Zero-point energy of ³²S⁷⁹Br from local energies

The ²Π state of ³²S⁷⁹Br, not rotating and with electron spin ignored, is modelled in cm⁻¹ on the whole line by

H = −1.897 d²/dx² + V, V = 26780y² + 200y³ + 800y⁴, y = 1 − e⁻ˣ < 1.

Here x = 1.6(r − 2.148) for a bond length r in Å, and the reduced mass 22.754 u gives the kinetic coefficient K = 1.897. V was fitted to CCSD(T)/def2-TZVPP energies from 1.95 to 2.46 Å (rms error 0.4 cm⁻¹ about its unrounded minimum) and made to keep a single well outside that range; the rounded numbers define H.

Enclose the lowest eigenvalue E₀, and test the spectroscopic formulas for ³²S⁷⁹Br against it. All claims are about this model, not about experiment.

Bounds, including any figure marked "at least", are rounded outwards (lower ones down, upper ones up). Slacks and percentages come from the printed numbers.

Expanding, V = 26780(x² − 0.9925x³ + 0.602x⁴ + …). Perturbation theory then gives levels Y₀₀ + ωₑ(v + ½) − ωₑxₑ(v + ½)², with ωₑ = 2√(1.897·26780) = 450.784472, ωₑxₑ = 1.790944 and Dunham's constant Y₀₀ = 0.019457.

A Morse curve D(y − η)² has levels (2v + 1)√(KD)(1 − η) − K(v + ½)². With D = 26775 and η = −1.8×10⁻⁵, V minus that curve is about −8.675×10⁻⁶ − 0.9639y + 5y² + 200y³ + 800y⁴, which is at least −0.019 (lowest at y = 0.031). So

E₀ ≥ √(1.897·26775)·1.000018 − 1.897/4 − 0.019 ≥ 224.882.

For A = d/dx + W(y), H = K A†A + U with U = V − KW² + K(1 − y)dW/dy, so E₀ ≥ min U. A linear W repeats the Morse comparison. A term wy² in W would cancel the 200y³ at w ≈ 0.444, and keeps U bounded below for |w| < √(800/1.897) = 20.5. Take

W = −0.49627 + 118.83y + 0.44y²,
U ≈ 224.9533 − 0.01228y − 7.56y² + 1.63y³ + 799.6y⁴.

U has minima 224.9358 at y = −0.069 and 224.9351 at y = 0.068, so E₀ ≥ 224.935. That removes 65% of the Morse bound's slack. It is still 0.029 under the best upper bound below, 224.9638241. In an uncertified grid solution the discarded K⟨A†A⟩ accounts for under 10⁻⁵ cm⁻¹, and the rest is the mean of U above the bound.

From above, take φ = exp(−118.4x − 118.9e⁻ˣ). Integrating by parts, 237.8⟨yⁿ⁺¹⟩ = (1 − n)⟨yⁿ⟩ + n⟨yⁿ⁻¹⟩, so ⟨y⟩ = 0.004205, ⟨y²⟩ = 0.004205214466, ⟨y³⟩ = 1.7684×10⁻⁵ and ⟨y⁴⟩ = 5.29028×10⁻⁵. The kinetic energy is 1.897·118.4/2, and

E₀ ≤ ⟨H⟩ ≈ 112.3024000 + 112.6156434 + 0.0035368 + 0.0423222, at most 224.963903.

The local energy Hφ/φ ≈ 225.079 − 38.29y² + 200y³ + 800y⁴ has variance σ² = 0.057268. Also V ≥ 26800y² − 2, which puts E₁ above 670.1. Temple's inequality, E₀ ≥ ⟨H⟩ − σ²/(E₁ − ⟨H⟩), then lowers ⟨H⟩ by 0.057268/(670.1 − 224.963903) ≈ 0.0001287, to E₀ ≥ 224.963773.

Now multiply φ by a polynomial F(y). Any positive ψ gives Barta's bound E₀ ≥ min Hψ/ψ, which is the factorization with W = −ψ′/ψ; a linear program chooses F for it. Temple's bound uses the F of lowest energy (Ritz's). Each slack is the distance below 224.9638241, relative to the anharmonic shift |E₀ − ωₑ/2| = 0.428.

degree ≤ | Barta | slack | Temple | slack | Ritz (upper) | time
0 | 222.59 | 555% | 224.963773 | 0.012% | 224.963903 | 200 ms
2 | 224.900 | 15% | 224.963800 | 0.0056% | 224.963836 | 400 ms
4 | 224.929 | 8.1% | 224.9638237 | 9.3×10⁻⁵% | 224.9638241 | 500 ms
6 | 224.96334 | 0.11% | 224.9638240 | 2.3×10⁻⁵% | 224.9638241 | 700 ms
8 | 224.963804 | 0.0047% | 224.9638240 | 2.3×10⁻⁵% | 224.9638241 | 1.5 s

Barta's certificate for degree ≤ 6 is F = 1 − 0.0036025y + 0.030491y² − 0.12278y³ − 0.536y⁴ − 0.402y⁵ + 0.034y⁶. Its local energy dips to 224.963353 at y = −0.127, 224.963349 at y = −0.011 and 224.963351 at y = 0.098, while φ has an rms width of 0.065 in y. Sturm's theorem shows that neither F nor (H − 224.96334)(Fφ)/φ has a root with y ≤ 1.

Barta's bound passes Temple's for φ alone at degree 8. For ³²S⁷⁹Br the best enclosure is 224.9638240 ≤ E₀ ≤ 224.9638241 cm⁻¹. Hence ωₑ/2 = 225.392 is too high by at least 0.42, ωₑ/2 − ωₑxₑ/4 = 224.9445 is too low by at least 0.019 and ωₑ/2 − ωₑxₑ/4 + Y₀₀ = 224.963957 is too high by at least 0.00013.

Gaps and ratios use the printed bounds unless stated. Intermediate decimals and uncertified values are each rounded from full precision. The final lower bound is the table's at degree 6, and the worked certificates are lower rungs.